Glauber dynamics of the Ising antiferromagnet in a field on the Lieb lattice

Every site of the Lieb lattice (each corner site has 4 neighbours; each edge site has 2 neighbours) has a spin + or −. A configuration's weight has a factor 1/2 per bond with equal spins and 2 per +. At rate 1 each site is redrawn given the rest. Bound the generator's least nonzero decay rate Δ, for all large periodic systems whose sides are multiples of 6 cells.

All bounds and ranges are rounded outwards (lower limits down, upper ones up). The percentage width comes from the printed bounds.

Dobrushin's bound. A one-site difference between two coupled copies heals at rate 1. It spreads to a neighbour no faster than its influence, the total variation by which it changes that neighbour's law. So Δ ≥ 1 − Σ influence. Throughout, outside neighbours are treated as independent, even if shared or adjacent, which only adds cases. A site's law, as one neighbour (the partner) changes, with one row for each value of its odds:
other neighbours | odds +:− without the partner | P(+) if the partner is +, − | influence
corner site:
+++ | 1:4 | 1/9, 1/3 | 2/9
++− | 1:1 | 1/3, 2/3 | 1/3
+−− | 4:1 | 2/3, 8/9 | 2/9
−−− | 16:1 | 8/9, 32/33 | 8/99
edge site:
+ | 1:1 | 1/3, 2/3 | 1/3
− | 4:1 | 2/3, 8/9 | 2/9
Here weighting corner and edge sites 17:12 multiplies each term by the neighbour's weight over the site's, and 1 − max((48/17)·1/3, (17/6)·1/3) gives Δ ≥ 1/18.

Pairs. Minus the generator is a sum H of projectors hₓ = 1 − (conditional average over site x), which commute unless adjacent, so H² ≥ H + Σ{h,h′} over bonds. Also {h,h′} ≥ −c(th + h′/t) for any t > 0, with c the two sites' maximal correlation given the rest. The largest distinct values:
their odds without each other | joint weights | c²
1:1, 1:1 | [[1,2], [2,1]] | 3²/(3·3·3·3) = 1/9
So the largest c equals the largest influence, and this gains nothing on Dobrushin.

The coefficient of h may depend on the other sites, which h leaves alone. An exact check shows {h,h′} + ah + a′h′ ≥ 0 with these a, listed by the site's odds without its partner, for partner +, −:
corner site: 1:4 → 0.202, 0.114; 1:1 → 0.231, 0.248; 4:1 → 0.156, 0.253; 16:1 → 0.047, 0.202
edge site: 1:1 → 0.403, 0.531; 4:1 → 0.274, 0.403
Over its bonds, a site's a add up, for example, to 4·0.202 = 0.808 amid ++++ (corner); 0.114 + 3·0.231 = 0.807 amid +++− (corner); 2·0.248 + 2·0.156 = 0.808 amid ++−− (corner); 3·0.253 + 0.047 = 0.806 amid +−−− (corner); 2·0.403 = 0.806 amid ++ (edge); 0.531 + 0.274 = 0.805 amid +− (edge); 2·0.403 = 0.806 amid −− (edge). The largest possible sum is 0.808, so Δ ≥ 0.192.

Clusters. A semidefinite program shares the products in H² among the bonds and the connected sets of k sites, so that each set's Σb{h,h′} + Σah is ≥ 0 for every boundary. Then Δ ≥ 1 − Σa, summed over the sets that contain a site.
k | shapes | boundary cases | Δ ≥ (each a constant) | Δ ≥ (each a depends on the neighbours) | unknowns in the latter | seconds
2 | 1 | 8 | 0.0571 | 0.195 | 12 | 0.02
3 | 2 | 27 | 0.147 | 0.223 | 40 | 0.05
4 | 2 | 40 | 0.188 | 0.232 | 60 | 0.2
5 | 4 | 88 | 0.207 | 0.237 | 110 | 3
Without the positive products of non-neighbours, k = 5 gives 0.214.

Upper bound. Δ ≤ ⟨H²⟩/⟨H⟩ for any test function. Take Σεₓuₓ, with u = 1, −1 on +, − and ε alternating in sign, of size 3:2 on corner and edge sites. With dₓ = hₓuₓ, the ratio is 1 + 2Σ_bonds Re(ε*ε′)⟨dd′⟩/Σ_sites |ε|²⟨d²⟩. Each average lies between its extremes over all boundary conditions of a surrounding patch:
patch | ⟨d²⟩ corner | ⟨d²⟩ edge | ⟨dd′⟩ | Δ ≤
6 sites (0.01 s) | 0.606 to 0.702 | 0.591 to 0.875 | 0.152 to 0.229 | 0.453
10 sites (0.02 s) | 0.623 to 0.69 | 0.65 to 0.81 | 0.167 to 0.202 | 0.369
14 sites (0.04 s) | 0.646 to 0.688 | 0.671 to 0.804 | 0.17 to 0.2 | 0.354
20 sites (0.6 s) | 0.668 to 0.683 | 0.689 to 0.789 | 0.177 to 0.196 | 0.319
Per cell, the last is 1 + (−48·0.177)/(9·0.683 + 8·0.789). So 0.237 ≤ Δ ≤ 0.319, a width of 26% of the upper bound.